11 repelling beads joined by 12 springs

Classical beads a to k move in a plane. Each of the springs ab, bc, bi, bj, cd, ce, ef, fg, fk, gh, gi, gj has the energy r²/2, and each of the 55 pairs of beads adds 1/r, r being their distance. Springs can cross. Enclose the lowest energy E₀.

Bounds are rounded outwards (lower ones down, upper ones up), the best c down, and energies in other dimensions up. Unless stated otherwise, gaps come from the printed bounds.

For any w > 0, 1/r ≥ m(w) − wr²/2 with m = (3/2)w^(1/3), and equality at w = 1/r³. Giving each pair a weight w leaves Σ m(w) plus a quadratic form in the positions, with the matrix Ω = L − L(w), where L is the springs' graph Laplacian and L(w) that of the weights. So Ω ⪰ 0 proves E₀ ≥ Σ m(w).

Equal weights. The degrees are 1, 4, 3, 1, 2, 3, 4, 1, 2, 2, 1, and det(λ − L) = λ(λ − 2)(λ⁴ − 9λ³ + 24λ² − 20λ + 5)(λ⁵ − 13λ⁴ + 58λ³ − 108λ² + 85λ − 22). Its lowest nonzero root, 0.4755, must cover the eigenvalue 11w of L(w), so w = 0.04322 (rounded down) and E₀ ≥ 28.95.

Paths. There are 12, 19, 16, 6, 2 pairs at graph distances D = 1, 2, 3, 4, 5. Try w = c/D³. By Cauchy–Schwarz a pair's r² is at most D times the sum of r² along a shortest path, so it loads each spring there by c/D², shared equally among such paths. The loads, divided by c, are
bc fg: 1 + 5/4 + 6/9 + 2/16 + 1/25 = 3.0817
ce ef: 1 + 3/4 + (14/3)/9 + (7/3)/16 + (2/3)/25 = 2.441
ab gh: 1 + 3/4 + 3/9 + 2/16 + 1/25 = 2.2483
bi bj gi gj: 1 + 3/4 + (19/6)/9 + (11/6)/16 + (2/3)/25 = 2.2431
cd fk: 1 + 2/4 + 4/9 + 2/16 + 1/25 = 2.1094
Loads up to 1 keep Ω ⪰ 0, so c ≈ 0.3245. The unrounded c gives m ≈ 1.0308, 0.5154, 0.3436, 0.2577, 0.2062 and E₀ ≥ 29.61. Testing Ω directly allows c = 0.4637, for 33.35.

Free weights. E is convex in the Gram matrix of the beads, so its minimum in 10 dimensions is easy to find, and its unrounded distances give the best w, here rounded down.
pairs | D | r | w | m | r in 2D
ab gh | 1 | 1.340 | 0.415 | 1.1189 | 1.33
bc fg | 1 | 1.632 | 0.23 | 0.9190 | 1.66
bi bj gi gj | 1 | 1.343 | 0.412 | 1.1162 | 1.17–1.47
cd fk | 1 | 1.284 | 0.471 | 1.1671 | 1.28
ce ef | 1 | 1.408 | 0.358 | 1.0651 | 1.45
ac fh | 2 | 2.521 | 0.0624 | 0.5950 | 2.55
ai aj hi hj | 2 | 2.339 | 0.0781 | 0.6412 | 2.28–2.45
bd gk | 2 | 2.709 | 0.0502 | 0.5533 | 2.73
be eg | 2 | 2.400 | 0.0723 | 0.6249 | 2.48
bg | 2 | 2.181 | 0.0963 | 0.6875 | 2.30
cf | 2 | 2.616 | 0.0558 | 0.5732 | 2.68
ci cj fi fj | 2 | 2.490 | 0.0647 | 0.6022 | 1.97–2.89
de ek | 2 | 2.329 | 0.0791 | 0.6439 | 2.36
ij | 2 | 1.361 | 0.396 | 1.1015 | 1.12
ad hk | 3 | 3.156 | 0.0318 | 0.4752 | 3.17
ae eh | 3 | 3.626 | 0.0209 | 0.4132 | 3.69
ag bh | 3 | 3.382 | 0.0258 | 0.4432 | 3.50
bf cg | 3 | 2.893 | 0.0413 | 0.5185 | 2.99
ck df | 3 | 3.708 | 0.0196 | 0.4044 | 3.77
di dj ik jk | 3 | 3.700 | 0.0197 | 0.4051 | 3.24–4.10
ei ej | 3 | 2.617 | 0.0557 | 0.5729 | 1.98–3.10
af ch | 4 | 4.233 | 0.0131 | 0.3536 | 4.32
ah | 4 | 4.421 | 0.0115 | 0.3386 | 4.54
bk dg | 4 | 4.175 | 0.0137 | 0.3589 | 4.27
dk | 4 | 4.625 | 0.0101 | 0.3242 | 4.69
ak dh | 5 | 5.514 | 0.00596 | 0.2720 | 5.60
Ω has the diagonal 0.257, 2.231, 1.619, 0.279, 0.828, 1.619, 2.231, 0.257, 0.399, 0.399, 0.279, and exact elimination finds only the positive pivots 0.257, 0.902, 1.17, 0.08, 0.241, 0.486, 1.68, 0.004, 0.002, 0.0008. So E₀ ≥ 35.08. Weights of 14 digits (0.01 s) give 35.09, and with the best of 150 descents in 2D,
35.09 ≤ E₀ ≤ 35.39.

Relative to the upper bound, the gap is 18% with equal weights, 16% with paths, 5.8% with the best c and 0.85% with free weights. The relaxed optimum spans 3 dimensions (numerically), with Σx² = 26.3, 17.1, 0.926 along its principal axes. The trial has Σx² = 27.6, 18.0. Of the gap, from unrounded values, 1.7% is the quadratic form Ω, and the tangents lose 98.3%, led by the rows of ci (31.4%), bi (20.3%) and ei (20.3%). The best energies found in 1D (47.67) and in 3D (35.10) obey the same bound.